Ground-space overlaps and the gap of a 4-state chain with a matrix-product ground state

On an infinite chain with the states |0⟩, |1⟩, |2⟩, |3⟩, Ω has amplitudes ⋯A(s₁)A(s₂)⋯, where
A(0) = [[2,−1], [2,0]]
A(1) = [[0,1], [3,−1]]
A(2) = [[0,1], [−1,−1]]
A(3) = [[1,1], [2,2]]
In H = Σhᵢ, each h projects 2 adjacent sites on the kernel of their density matrix in Ω. Bound the bulk gap Δ.

All bounds are rounded outwards (lower ones down, upper ones up). Percentages come from the printed bounds.

The entries of A(s₁)A(s₂) give the 2-site states that occur in Ω:
(1,1): 2|00⟩ − 3|01⟩ + |02⟩ + 2|10⟩ + 3|11⟩ − |12⟩ + 2|13⟩ + 2|20⟩ + 3|21⟩ − |22⟩ + 2|23⟩ + 4|30⟩ + 3|31⟩ − |32⟩ + 3|33⟩
(1,2): −2|00⟩ + 3|01⟩ + 3|02⟩ − |11⟩ − |12⟩ + 2|13⟩ − |21⟩ − |22⟩ + 2|23⟩ − |30⟩ + 3|33⟩
(2,1): 4|00⟩ + 2|03⟩ + 4|10⟩ − 3|11⟩ + |12⟩ + |13⟩ − 4|20⟩ − 3|21⟩ + |22⟩ − 3|23⟩ + 8|30⟩ + 6|31⟩ − 2|32⟩ + 6|33⟩
(2,2): −2|00⟩ + 2|01⟩ + 2|02⟩ + 2|03⟩ − 3|10⟩ + 4|11⟩ + 4|12⟩ + |13⟩ + |20⟩ − 3|23⟩ − 2|30⟩ + 6|33⟩
They span 4 of 16 dimensions. Products of length 1 span all 2×2 matrices and 2 sites have exactly 4 zero-energy states. So on any longer stretch those differ only by their end indices, and Ω is the infinite chain's only one.

Lower bounds. Let εₘ be the least nonzero level of m consecutive terms with open ends. Terms more than 1 apart commute, so their products are ≥ 0, and ‖h‖ ≤ 1. Squaring the block and adding its translates, as Knabe did, then gives Δ ≥ (mεₘ − 1)/(m − 1). Gosset and Mozgunov's weights j(m + 1 − j) on the terms give (25/21)(ε₄ − 1/5) at m = 4. A semidefinite program also finds a γ for which H² − γH splits into positive m-term pieces and positive distant products, so Δ ≥ γ.
m | largest matrix | εₘ ≥ | Knabe | Gosset–Mozgunov | unknowns in the program | γ | seconds
2 | 64 | 0.4367 | none | none | 78 | 0.40397 | 0.06
3 | 256 | 0.4199 | 0.129 | 0.166 | 1830 | 0.404928 | 3
4 | 1024 | 0.4137 | 0.218 | 0.254 | – | not run | 1

The transfer map E(X) = ΣA(s)XA(s)ᵀ is [[5,−1,−1,4], [6,2,2,0], [6,2,2,0], [18,2,2,6]] on X₁₁,X₁₂,X₂₁,X₂₂. From x²(x − 1)(x − 14) = 0 its top eigenvalue is λ = 14, with left eigenvector L = diag(2, 1) and right R = [[20,12], [12,51]]. The next in modulus is 1, so the correlation length is 0.379.

Inner products of n-site ground states are entries of Eⁿ:
E²: [[85,−1,−1,44], [54,2,2,24], [54,2,2,24], [222,2,2,108]]
E³: [[1205,−1,−1,604], [726,2,2,360], [726,2,2,360], [3078,2,2,1536]]
E⁴: [[16885,−1,−1,8444], [10134,2,2,5064], [10134,2,2,5064], [43062,2,2,21528]]
They fix δ = ‖G_XY G_YZ − G_XYZ‖, where G projects on the zero-energy states of adjacent stretches X, Y, Z. Following Fannes, Nachtergaele and Werner, cover the chain by blocks XY of m terms, s = |X| = |Z| sites apart. Each is at least εₘ(1 − G), and those projectors add up to an operator with gap at least 1 − 2δ. Averaging over the s placements gives Δ ≥ (s/m)εₘ(1 − 2δ):
2+1+2 sites: δ ≤ 0.549, no bound
2+2+2 sites: δ ≤ 0.0392, Δ ≥ (2/3)·0.4199·0.9216 ≥ 0.257
3+2+3 sites: δ ≤ 0.0391, Δ ≥ (3/4)·0.4137·0.9218 ≥ 0.286
Nachtergaele's martingale method instead sorts an excitation by the leftmost site Z at which it leaves the ground space. If YZ has n sites and m terms, X is infinite and δ√n < 1, then Δ ≥ εₘ(1 − δ√n)²/m:
∞+2+1 sites: δ ≤ 0.0395, δ√3 ≤ 0.069, Δ ≥ 0.4367·0.931²/2 ≥ 0.189
∞+3+1 sites: δ ≤ 0.00282, δ√4 ≤ 0.006, Δ ≥ 0.4199·0.994²/3 ≥ 0.138
∞+4+1 sites: δ ≤ 0.000202, δ√5 ≤ 0.001, Δ ≥ 0.4137·0.999²/4 ≥ 0.103

One site has density matrix [[246,42,−118,130], [42,261,69,192], [−118,69,197,−64], [130,192,−64,570]]/1274. A single mode Σₓe^(ikx)(Oₓ − ⟨O⟩)Ω is orthogonal to Ω, so Δ is at most its energy f/S, where f and S are the Fourier sums over all x of ⟨O₀†HOₓ⟩ and of the connected Cₓ = ⟨O₀†Oₓ⟩. Cₓ and S come from unrounded values. The 9 best distinct bounds from the |s⟩⟨t|, with k the best multiple of π/2 or π/3 for each O:
O | ⟨O⟩ | C₀, C₁, C₂ | f | k | S | Δ ≤
|0⟩⟨0| | 123/637 | 0.156, 0.00241, −0.0129 | 0.195 − 0.0000238 cos k | π/2 | 0.181 | 1.08
|0⟩⟨1| | 3/91 | 0.204, −0.0182, −0.000366 | 0.284 − 0.0167 cos k | π | 0.240 | 1.26
|1⟩⟨0| | 3/91 | 0.192, −0.0182, −0.000366 | 0.256 − 0.0315 cos k | π | 0.228 | 1.27
|1⟩⟨1| | 0.205 | 0.163, 0.0156, 0.00708 | 0.238 + 0.0150 cos k | 0 | 0.209 | 1.22
|1⟩⟨2| | 69/1274 | 0.152, −0.0181, 15/66248 | 0.197 − 0.0180 cos k | π | 0.188 | 1.15
|2⟩⟨2| | 0.155 | 0.131, −0.0121, −0.00558 | 0.186 − 0.0491 cos k | π/3 | 0.125 | 1.30
|3⟩⟨1| | 96/637 | 0.182, 0.00958, 0.00410 | 0.277 + 0.00145 cos k | 0 | 0.210 | 1.33
|3⟩⟨2| | −32/637 | 0.152, 0.00106, −0.00224 | 0.1782 + 0.01925 cos k | π | 0.1458 | 1.10
|3⟩⟨3| | 285/637 | 0.247, 0.0874, 0.0167 | 0.2847 + 0.1101 cos k | 0 | 0.4581 | 0.862
Optimizing a plane wave of one tensor that replaces the A's on 1, 2, 3, 4 sites (12, 48, 192, 768 parameters, 4 s) gives Δ ≤ 0.405018, 0.404944, 0.404943, 0.404943 at k = 0.

So 0.404928 ≤ Δ ≤ 0.404943, a width of 0.0037% of the upper bound. Overlapping blocks reach 71% of the upper bound, and the martingale method 47%.